Lowest level of a hexomino with free, repulsive and attractive walls

· A B C D
E F · · ·

In the union of these 6 unit squares, a particle has the energy ∫|∇ψ|² + ∮αψ², so that ∂ψ/∂n + αψ = 0 on the boundary. Here α = −2 along the bottom of EF; α = 2 along the top of ABCD and the bottom of BCD; and α = 0 (free, or Neumann) on every other wall. Bound the lowest eigenvalue λ, in the continuum, and decide its sign. Also bound s = ∫ψ² over the wall with α = −2, for the normalized ground state.

Bounds are rounded outwards (lower ones down, upper ones up). Gaps and the bounds on s come from the printed numbers.

A constant ψ gives λ ≤ (2×7 − 2×2)/6 = 5/3. Along a straight run of squares, the energy per unit probability is at least the lowest level of an interval with the same length and end coefficients.

direction | runs | length | α at the ends | level ≥
along x | ABCD | 4 | 0, 0 | 0
along x | EF | 2 | 0, 0 | 0
along y | AF | 2 | −2, 2 | −4
along y | B, C, D | 1 | 2, 2 | 2.960
along y | E | 1 | −2, 0 | −4.266

No square's two runs are cheaper than E's, so slicing gives λ ≥ −4.266.

From above, try a piecewise bilinear ψ with these corner values:

 ·  0  0  0  0  0
 3  2  1  0  0  0
14 14 14  ·  ·  ·

Summed over A to F, ∫|∇ψ|² = (16 + 4 + 0 + 0 + 796 + 940)/6 = 878/3 and ∫ψ² = (28 + 4 + 0 + 0 + 2848 + 2632)/36 = 1378/9. The integral of ψ² is 392 where α = −2 and 1/3 where α = 2. So λ ≤ −2208/689 ≤ −3.204.

Hersch's method gives each shared edge its own number p, and adds p∫ψ² over that edge to the energy on one side and −p∫ψ² on the other, which changes nothing in total. Each square then separates into intervals with these Robin coefficients at their ends (α at walls), and λ is at least the lowest square's level. The table gives each interval's two coefficients and its ground state, with rounded constants and coordinates measured within the square, and adds up the exact levels, each rounded down.

square | x ends: ground state | y ends: ground state | level ≥
A | (0, 2.66): cos(1.16x) | (−2.33, 2): cosh(2.33(1−y) + 1.3) | 1.344 − 5.445 = −4.101
B | (−2.66, 2.66): exp(−2.66x) | (2, 2): cos(1.72y − 0.86) | −7.076 + 2.960 = −4.116
C | (−2.66, 2.63): cosh(2.66(1−x) + 2.6) | (2, 2): cos(1.72y − 0.86) | −7.077 + 2.960 = −4.117
D | (−2.63, 0): cosh(2.66(1−x)) | (2, 2): cos(1.72y − 0.86) | −7.055 + 2.960 = −4.095
E | (0, 0.14): cos(0.366x) | (−2, 0): cosh(2.07(1−y)) | 0.133 − 4.266 = −4.133
F | (−0.14, 0): cosh(0.383(1−x)) | (−2, 2.33): sinh(1.99(1−y) + 1.3) | −0.147 − 3.978 = −4.125

Hence λ ≥ −4.133, set by E. Subdividing tightens this. Each row below uses the optimal p on its grid for the lower bound, and Rayleigh–Ritz with piecewise biquadratic functions for the upper one. The best trial state's kinetic energy is 3.70. Graded parts grow as 1:3:5:… from both ends.

parts per side | numbers p | functions | lower | upper | gap/kinetic energy | time
1 | 5 | 39 | −4.129 | −4.051 | 2.1% | 8 ms
2 equal | 34 | 125 | −4.122 | −4.106 | 0.43% | 20 ms
4 graded | 164 | 441 | −4.1160 | −4.1121 | 0.11% | 30 ms
8 graded | 712 | 1649 | −4.11420 | −4.11336 | 0.023% | 80 ms
16 graded | 2960 | 6369 | −4.11369 | −4.11348 | 0.0057% | 0.3 s

The attraction pulls λ below zero, which the bilinear trial state is the first to prove.

If α = −2 is changed to β, the old ground state shows that the new level is at most −4.11348 + (β + 2)s.

β | lower | upper | hence
−3 | −9.0386 | −9.0382 | s ≤ 4.93
−2.2 | −4.9353 | −4.9349 | s ≤ 4.11
−1.8 | −3.3724 | −3.3718 | s ≥ 3.70
−1 | −1.1467 | −1.1459 | s ≥ 2.96

The best biquadratic trial state has s = 3.91.